Twelve impenetrable particles of unequal masses

Point particles of masses 2, 4, 4, 3, 3, 2, 6, 3, 4, 6, 4 and 6 keep that order in a hard box of length 1. H = −Σ(1/mᵢ)∂ᵢ², and ψ vanishes at every contact, so this is a billiard in a 12-simplex. Bound its ground energy E, in units of π².

Bounds are rounded outwards (lower ones down, upper ones up). Percentages come from the printed bounds.

Equal masses m are free fermions with E = 650/m, and adding mass lowers E, so 325/3 ≤ E ≤ 325.

Let s₀, …, s₁₂ be the gaps. Their product φ is positive, and its local energy Hφ/φ, whose minimum is a lower bound (Barta), is 1/(s₀s₁) + 1/(2s₁s₂) + 1/(2s₂s₃) + 2/(3s₃s₄) + 2/(3s₄s₅) + 1/(s₅s₆) + 1/(3s₆s₇) + 2/(3s₇s₈) + 1/(2s₈s₉) + 1/(3s₉s₁₀) + 1/(2s₁₀s₁₁) + 1/(3s₁₁s₁₂). Apply AM–GM with the weights (8, 4, 5, 5, 5, 7, 3, 6, 5, 4, 5, 5)/62. The resulting monomial is least at s = (8, 12, 9, 10, 10, 12, 10, 9, 11, 9, 9, 10, 5)/124, so π²E ≥ 8×62³/(5⁵·8⁸·9³⁶·10⁴⁰·11¹¹·12²⁴·14⁷·15¹⁰·16¹²·18⁹·20¹⁵·24⁴·30⁵)^(1/62), or E ≥ 113.2.

Dropping the kinetic energy of every (k + 1)-th particle turns it into a wall that may stand anywhere. A block between walls costs e/length², and by Hölder the blocks together cost at least (Σ∛e)³. Unequal blocks are triangles and tetrahedra, certified by finite elements. Their e and all cube roots are rounded down.

k | frozen particles | blocks' masses and e | cost
1 | 1, 3, 5, 7, 9, 11 | (4) 1/4; (3) 1/3; (2) 1/2; (3) 1/3; (6) 1/6; (6) 1/6 | (0.629 + 0.693 + 0.793 + 0.693 + 0.550 + 0.550)³ ≥ 59.68
1 | 2, 4, 6, 8, 10, 12 | (2) 1/2; (4) 1/4; (3) 1/3; (6) 1/6; (4) 1/4; (4) 1/4 | (0.793 + 0.629 + 0.693 + 0.550 + 0.629 + 0.629)³ ≥ 60.37
2 | 1, 4, 7, 10 | (4, 4) 5/4; (3, 2) 2.062; (3, 4) 1.450; (4, 6) 1.031 | (1.077 + 1.272 + 1.131 + 1.010)³ ≥ 90.51
2 | 2, 5, 8, 11 | (2) 1/2; (4, 3) 1.450; (2, 6) 1.555; (4, 6) 1.031; (6) 1/6 | (0.793 + 1.131 + 1.158 + 1.010 + 0.550)³ ≥ 100.0
2 | 3, 6, 9, 12 | (2, 4) 1.821; (3, 3) 5/3; (6, 3) 1.214; (6, 4) 1.031 | (1.221 + 1.185 + 1.066 + 1.010)³ ≥ 90.03
3 | 1, 5, 9 | (4, 4, 3) 3.888; (2, 6, 3) 4.622; (6, 4, 6) 2.662 | (1.572 + 1.665 + 1.385)³ ≥ 98.73
3 | 2, 6, 10 | (2) 1/2; (4, 3, 3) 4.237; (6, 3, 4) 3.381; (4, 6) 1.031 | (0.793 + 1.618 + 1.500 + 1.010)³ ≥ 119.1
3 | 3, 7, 11 | (2, 4) 1.821; (3, 3, 2) 5.427; (3, 4, 6) 3.419; (6) 1/6 | (1.221 + 1.757 + 1.506 + 0.550)³ ≥ 127.5
3 | 4, 8, 12 | (2, 4, 4) 4.581; (3, 2, 6) 4.358; (4, 6, 4) 3.132 | (1.660 + 1.633 + 1.463)³ ≥ 107.5

Each particle moves in k of its k + 1 rows, so E ≥ 59.68 + 60.37 ≥ 120.0, E ≥ (90.51 + 100.0 + 90.03)/2 ≥ 140.2 and E ≥ (98.73 + 119.1 + 127.5 + 107.5)/3 ≥ 150.9. From above, try Πsᵃ, with a power a for each gap.

gap | adjacent Σ1/m | a | Σ(1/m)/(2a − 1) | mean s
s₀ | 1/2 | 3/2 | 1/4 | 4/50 = 0.080
s₁ | 1/2 + 1/4 = 3/4 | 3/2 | 3/8 | 4/50 = 0.080
s₂ | 1/4 + 1/4 = 1/2 | 3/2 | 1/4 | 4/50 = 0.080
s₃ | 1/4 + 1/3 = 7/12 | 3/2 | 7/24 | 4/50 = 0.080
s₄ | 1/3 + 1/3 = 2/3 | 3/2 | 1/3 | 4/50 = 0.080
s₅ | 1/3 + 1/2 = 5/6 | 7/4 | 1/3 | 4.5/50 = 0.090
s₆ | 1/2 + 1/6 = 2/3 | 3/2 | 1/3 | 4/50 = 0.080
s₇ | 1/6 + 1/3 = 1/2 | 3/2 | 1/4 | 4/50 = 0.080
s₈ | 1/3 + 1/4 = 7/12 | 3/2 | 7/24 | 4/50 = 0.080
s₉ | 1/4 + 1/6 = 5/12 | 5/4 | 5/18 | 3.5/50 = 0.070
s₁₀ | 1/6 + 1/4 = 5/12 | 5/4 | 5/18 | 3.5/50 = 0.070
s₁₁ | 1/4 + 1/6 = 5/12 | 5/4 | 5/18 | 3.5/50 = 0.070
s₁₂ | 1/6 | 1 | 1/6 | 3/50 = 0.060

With Σ(2a + 1) = 50 and the fourth column's sum, Dirichlet's integral gives π²E ≤ 49×48×(89/24)/4. A polynomial factor improves on it:

degree | terms | E ≤ | excess over 150.9 | time
0 | 1 | 221.0 | 46% | 9 ms
1 | 13 | 219.4 | 45% | 10 ms
2 | 91 | 202.5 | 34% | 30 ms
3 | 455 | 198.4 | 31% | 0.5 s

So 150.9 ≤ E ≤ 198.4, where the lower bound is that of k = 3. The last trial state has the mean gaps (0.076, 0.085, 0.077, 0.080, 0.084, 0.091, 0.083, 0.077, 0.080, 0.071, 0.071, 0.071, 0.054).